Seven quantum particles joined as a network of 8 bonds: bounds from springs

Seven distinguishable particles of mass 1 move in the three-dimensional continuum at zero total momentum. They are bonded along 14, 15, 24, 25, 34, 35, 37, 56, and H = Σpᵢ²/2mᵢ + Σ_bonds v(r), with ħ = 1. Bound the ground-state energy E for v = −1/√r and v = r⁴.

Bounds are rounded outwards (lower ones down, upper ones up), and the constants in their formulas in the safe direction. Percentages come from the printed numbers.

If the kinetic energy is at least Σap², with each p conjugate to its bond, then E is at least the sum of the lowest levels e(a) of ap² + v. The naive split divides each particle's 1/2m equally among its bonds. Any springs kr²/2 on the bonds give a split that wastes nothing: if their ground state has ⟨r²⟩ = (3/2)D on a bond, then a = kD²/2 and p = Σₗ⟨rₗ·r⟩pₗ/⟨r²⟩ (optimized Hall–Post). In the tables D, a and e are rounded down in turn, and sums count each bond of a row. For k = 1 the normal modes' z = ω² solve (z − 1)(z − 2)(z − 3)(z³ − 10z² + 27z − 14) = 0, and are 0.677, 1, 2, 3, 3.64, 5.68, so Σω = ΣD ≈ 9.26.
bonds | naive a | D | a
14, 24 | 1/4 + 1/6 = 5/12 | 1.13088 | 0.63944
15, 25 | 1/4 + 1/8 = 3/8 | 1.10642 | 0.61208
34 | 1/6 + 1/6 = 1/3 | 1.09411 | 0.59853
35 | 1/6 + 1/8 = 7/24 | 1.06535 | 0.56748
37 | 1/6 + 1/2 = 2/3 | 1.32342 | 0.87572
56 | 1/8 + 1/2 = 5/8 | 1.30328 | 0.84926

For v = −1/√r, scaling gives e(a) ≥ −0.438042/a^(1/3). The best springs obey k ∝ 1/D^(5/4), solved by iteration (0.06 s) and rounded.
bond | naive e | e at k = 1 | tuned k | D | a | e
14 (×2) | −0.5865 | −0.50846 | 0.91 | 1.17858 | 0.63201 | −0.51044
15 (×2) | −0.6075 | −0.51592 | 0.94 | 1.14900 | 0.62049 | −0.51358
34 | −0.6318 | −0.51979 | 0.96 | 1.12849 | 0.61127 | −0.51615
35 | −0.6606 | −0.52910 | 1 | 1.09455 | 0.59901 | −0.51965
37 | −0.5015 | −0.45786 | 0.57 | 1.71968 | 0.84283 | −0.46374
56 | −0.5124 | −0.46257 | 0.59 | 1.66572 | 0.81851 | −0.46829
Summing over bonds gives E ≥ −4.6943 (naive), −4.01808 (k = 1) and −4.01587 (tuned k). Parabolas α + 0.0303 kr²/2 that touch v lie above it, so envelope theory gives Σα + (3/2)Σω ≤ −5.5107 + 12.6692 × √0.0303, and E ≤ −3.3053. A Gaussian with variances sD has ⟨H⟩ ≤ 3.1673/s − 6.4955/s^(1/4), so E ≤ −3.8990 at s = 2.44. Write it as exp(−ρ²/4s). Any function of this hyperradius ρ sees at most −0.70385∇² − 13.142/√ρ in 18 dimensions, the operator that reproduces those terms, so E ≤ −3.9202.
Thus −4.01587 ≤ E ≤ −3.9202. Relative to the best upper bound, the three splits fall short by 20%, 2.5% and 2.4%, and the envelope misses by 16%. Tuning the springs closes 2% of the gap left at k = 1.

For v = r⁴, scaling gives e(a) ≥ 3.79967 a^(2/3). The best springs obey k ∝ D, solved by iteration (0.06 s) and rounded.
bond | naive e | e at k = 1 | tuned k | D | a | e
14 (×2) | 2.119 | 2.82019 | 0.9 | 1.19603 | 0.64371 | 2.83273
15 (×2) | 1.975 | 2.73916 | 0.88 | 1.17573 | 0.60823 | 2.72766
34 | 1.826 | 2.69858 | 0.88 | 1.16343 | 0.59557 | 2.68968
35 | 1.671 | 2.60443 | 0.86 | 1.13764 | 0.55651 | 2.57075
37 | 2.899 | 3.47794 | 1 | 1.32948 | 0.88375 | 3.49917
56 | 2.777 | 3.40752 | 0.99 | 1.31583 | 0.85704 | 3.42830
Summing over bonds gives E ≥ 17.361 (naive), 23.30717 (k = 1) and 23.30868 (tuned k). Parabolas α + 3.99 kr²/2 that touch v lie below it, so envelope theory gives Σα + (3/2)Σω ≥ −6.630 + 13.284 × √3.99, and E ≥ 19.904. A Gaussian with variances sD has ⟨H⟩ ≤ 3.3212/s + 176.59 s², so E ≤ 23.603 at s = 0.211. Functions of its hyperradius see at most −0.73805∇² + 0.49053 ρ⁴ in 18 dimensions, so E ≤ 23.525.
Thus 23.30868 ≤ E ≤ 23.525. Relative to the best upper bound, the three splits fall short by 26%, 0.93% and 0.92%, and the envelope misses by 15%. Tuning the springs closes under 1% of the gap left at k = 1.